Band minimum with Rashba spin–orbit coupling, in a centred rectangular lattice with plane group c2mm

A spin-½ particle in the infinite plane has H = p² + p₁σy − p₂σx + V, where p₁ and p₂ are the components of −i∇ along ∇x and across it (on the side of ∇y), and

V = 0.8 C₁ − C₂
C₁ = cos 2y
C₂ = cos x cos 3y

The coordinates are the phases bᵢ·r of the conventional cell's reciprocal basis, so ∇² = ∂x² + 0.5∂y², with energies in units of ħ²b₁²/2m. Reciprocal vectors G = (h, j) have integer entries with h + j even, and |G|² = h² + 0.5j². Bound its least energy E₁ over all Bloch vectors.

Bounds are rounded outwards (lower ones down, upper ones up), and squared distances are rounded up. Percentages come from the printed numbers.

Term by term V ≥ −(0.8×1 + 1×1) = −1.8, and subdividing the cell proves V ≥ v = −1.49. First bound E₀, the least energy of p² + V, whose eigenfunction is positive and so fully symmetric.

function | t = p² | mean square
f₁ = 1 | 0 | 1
f₂ = cos x cos y | 1.5 | 1/4
f₃ = cos 2y | 2 | 1/2
f₄ = cos x cos 3y | 5.5 | 1/4
f₅ = cos 4y | 8 | 1/2
f₆ = cos x cos 5y | 13.5 | 1/4

C₁f₁ = f₃
C₂f₁ = f₄
Vf₁ = 0.8 f₃ − f₄
C₁f₃ = (1/2) f₁ + (1/2) f₅
C₂f₃ = (1/2) f₂ + (1/2) f₆
Vf₃ = 0.4 f₁ − 0.5 f₂ + 0.4 f₅ − 0.5 f₆

Orthogonal to f₁ and f₃, p² + V ≥ t + v ≥ 1.5 − 1.49 = 0.01. So E = −0.245 is a lower bound if the Schur complement of p² + V − E on f₁ and f₃ is nonnegative. Each other function lowers that by at most the product of its couplings over t + v − E, which leaves [[a, b], [b, c]], with
a = 0.245 − 0.25/4.255 ≥ 0.1862
c = 1.1225 − 0.0625/0.255 − 0.08/6.755 − 0.0625/12.255 ≥ 0.8604
b = 0.4
As a > 0 and ac ≥ b², E₀ ≥ −0.245. From above, f₁ + u f₃ has energy (0.8 u + u²)/(1 + 0.5 u²), and u = −0.37 gives E₀ ≤ −0.148. More functions give −0.1999 ≤ E₀ ≤ −0.1998.

Without V the least energy is min [p² − |p|] = −0.25, so E₁ ≥ −1.740. Multiplying the minimizing spinor plane wave by that eigenfunction gives E₁ ≤ E₀ − 0.25 ≤ −0.449. Completing squares, H = (p₁ + 0.5σy)² + (p₂ − 0.5σx)² − 0.5 + V. A gauge field, even a matrix one, can't bring the kinetic energy below that of the spinor's modulus, so this diamagnetic inequality gives E₁ ≥ E₀ − 0.5 ≥ −0.700. Or give a share s of p² to the spin terms and the rest to V, and add the two parts' least energies. These rows include the best of s = 0.1, 0.2, …, 0.9:

s | spin part ≥ | lattice part ≥ | E₁ ≥
0.4 | −0.625 | −0.315 | −0.940
0.6 | −0.417 | −0.428 | −0.845
0.8 | −0.313 | −0.637 | −0.950

V's symmetries, with the spin turned to match, and time reversal leave 1/4 of the zone, a quadrilateral with corners Γ = (0, 0), (0, 1), (3/4, 0) and (1/4, 1). Keep 134 spinor waves, and use H ≥ p² − |p| − 1.49 on the rest, with |p| ≥ |G| − max |k|, in a Schur complement at energy 0.6, to get a lower matrix. Cut the domain into cells, and let μ be the lower matrix's least eigenvalue at k, which is at most the lowest band there. For any point c, μ − |k − c|² is concave in k, so its least value at the corners bounds the whole cell. With rounded entries, eight triangles give E₁ ≥ −0.548:

corners | μ there | c | squared distance to c | least difference
Γ, (0, 1), (1/8, 1/2) | −0.313, −0.432, −0.467 | (0, 0.62) | 0.193, 0.073, 0.023 | −0.506
Γ, (3/8, 0), (1/2, 1/2) | −0.313, −0.504, −0.513 | (0.44, 0.27) | 0.231, 0.041, 0.031 | −0.545
Γ, (1/2, 1/2), (1/8, 1/2) | −0.313, −0.513, −0.467 | (0.37, 0.4) | 0.217, 0.022, 0.066 | −0.535
(1/8, 1/2), (0, 1), (1/4, 1) | −0.467, −0.432, −0.514 | (0.21, 0.83) | 0.062, 0.059, 0.017 | −0.531
(1/8, 1/2), (3/8, 3/4), (1/4, 1) | −0.467, −0.523, −0.514 | (0.27, 0.8) | 0.067, 0.013, 0.021 | −0.536
(1/8, 1/2), (1/2, 1/2), (3/8, 3/4) | −0.467, −0.513, −0.523 | (0.37, 0.6) | 0.066, 0.022, 0.012 | −0.535
(3/8, 0), (5/8, 1/4), (1/2, 1/2) | −0.504, −0.523, −0.513 | (0.48, 0.25) | 0.043, 0.022, 0.032 | −0.547
(3/8, 0), (3/4, 0), (5/8, 1/4) | −0.504, −0.514, −0.523 | (0.58, 0.05) | 0.044, 0.031, 0.023 | −0.548

Ritz's value at (5/8, 1/64), found by the bisection below, gives E₁ ≤ −0.523493. The slack is the distance to the best upper bound, as a share of E₀ − E₁ ≈ 0.324. Now bisect the worst cell repeatedly, each half keeping its parent's bound if that is better. Here the corner values and distances aren't rounded.

method | E₁ ≥ | slack | time
diamagnetic | −0.700 | 54% | –
sharing, s = 0.6 | −0.845 | 99% | –
two triangles | −0.701 | 55% | 40 ms
eight triangles | −0.546 | 6.9% | 0.2 s
30 triangles | −0.5272 | 1.1% | 0.9 s
120 triangles | −0.523535 | 0.013% | 3.7 s

So −0.523535 ≤ E₁ ≤ −0.523493. At Γ the band is at least −0.313, so the minimum isn't there. The spin terms gain between 1.29 and 1.30 times what they do without V. At other couplings:

spin–orbit terms times | E₀ − E₁ | without V | a near-best k
0.5 | [0.079, 0.080] | 0.063 | (0.25, 0)
1 | [0.323, 0.324] | 0.250 | (0.63, 0.02)
1.5 | [0.742, 0.743] | 0.563 | (0.42, 0)